Particular solutions in a notched quadrilateral

The vertices are A(0, 0), B(4, 1), C(7, 1) and D(3, 3), anticlockwise. Enclose the lowest eigenvalues of the continuum −∇² with hard walls.

Bounds are rounded outwards (lower ones down, upper ones up), and the relative error ε is rounded up.

In polar coordinates about a corner, with θ = 0 on the next side and continuous across the polygon, write [ν] = J_ν(2.03r) sin νθ. If ν is a multiple of 180°/angle, this vanishes on both adjacent sides. The sum u of the terms below solves −∇²u = 2.03²u exactly, and is fitted to be small on the walls. Every fit starts from an accurate finite-element estimate of the level.

corner | angle | terms | r, θ at (3.2, 1.8) | value there
A | 30.96° | −0.07[5.813] | 3.672, 15.3° | −0.025
B | 194.04° | 0.96[0.928] − 0.79[1.855] + 0.45[2.783] + 0.27[3.711] + 0.05[4.638] − 1.08[5.566] + 0.11[6.494] + 1.32[7.421] | 1.131, 135.0° | 0.787
C | 26.57° | −0.04[6.776] | 3.883, 14.7° | −0.013
D | 108.43° | 0.5[1.660] + 0.03[3.320] + 0.21[4.980] | 1.217, 54.5° | 0.249

side | u at its midpoint, corner by corner | proved bound on its size along the side
AB | 0.0034 − 0.0018 = 0.0016 | 0.013
BC | −0.0065 + 0.0127 = 0.0062 | 0.017
CD | 0.011 − 0.015 = −0.004 | 0.034
DA | −0.005 + 0.002 = −0.003 | 0.034

On the disc of radius 0.95 about (3.2, 1.8), the angular mean of u is 0.998 J₀(2.03r), whose square integrates to 0.998²π×0.95²(J₀² + J₁²), with J₀ = 0.265 and J₁ = 0.580 at the rim. So ‖u‖ ≥ 1.07. Then ε = (wall maximum)√area/‖u‖ ≤ 0.034√7.5/1.07 ≤ 0.088, and Moler–Payne puts a level between 2.03²/(1 ± ε), in [3.78, 4.52]. It is λ₁, since finite elements prove λ₂ ≥ 7.25. Longer sums, with the wavenumber refitted, give:

terms | relative error ε | lower | upper | time
16 | 0.057 | 3.91 | 4.40 | 0.2 s
24 | 0.014 | 4.08 | 4.20 | 0.3 s
32 | 0.0093 | 4.101 | 4.179 | 0.4 s
40 | 0.00031 | 4.1377 | 4.1404 | 0.5 s
48 | 4.1×10⁻⁵ | 4.13889 | 4.13924 | 0.6 s

With one corner left out and all 32 terms placed at the others, ε is 0.034 without B (ν = 0.928), 0.0098 without A (ν = 5.813), 0.0077 without C (ν = 6.776) and 0.0054 without D (ν = 1.660).

Higher levels are enclosed in the same way, and numbered by finite-element bounds on their neighbours.

level | the one before ≤ | the next ≥ | ε, 48 terms | enclosure
2 | 4.14 | 9.82 | 0.00011 | 7.3177 to 7.3194
3 | 7.32 | 12.9 | 0.00020 | 9.9500 to 9.9541
4 | 9.96 | 13.2 | 0.00064 | not identified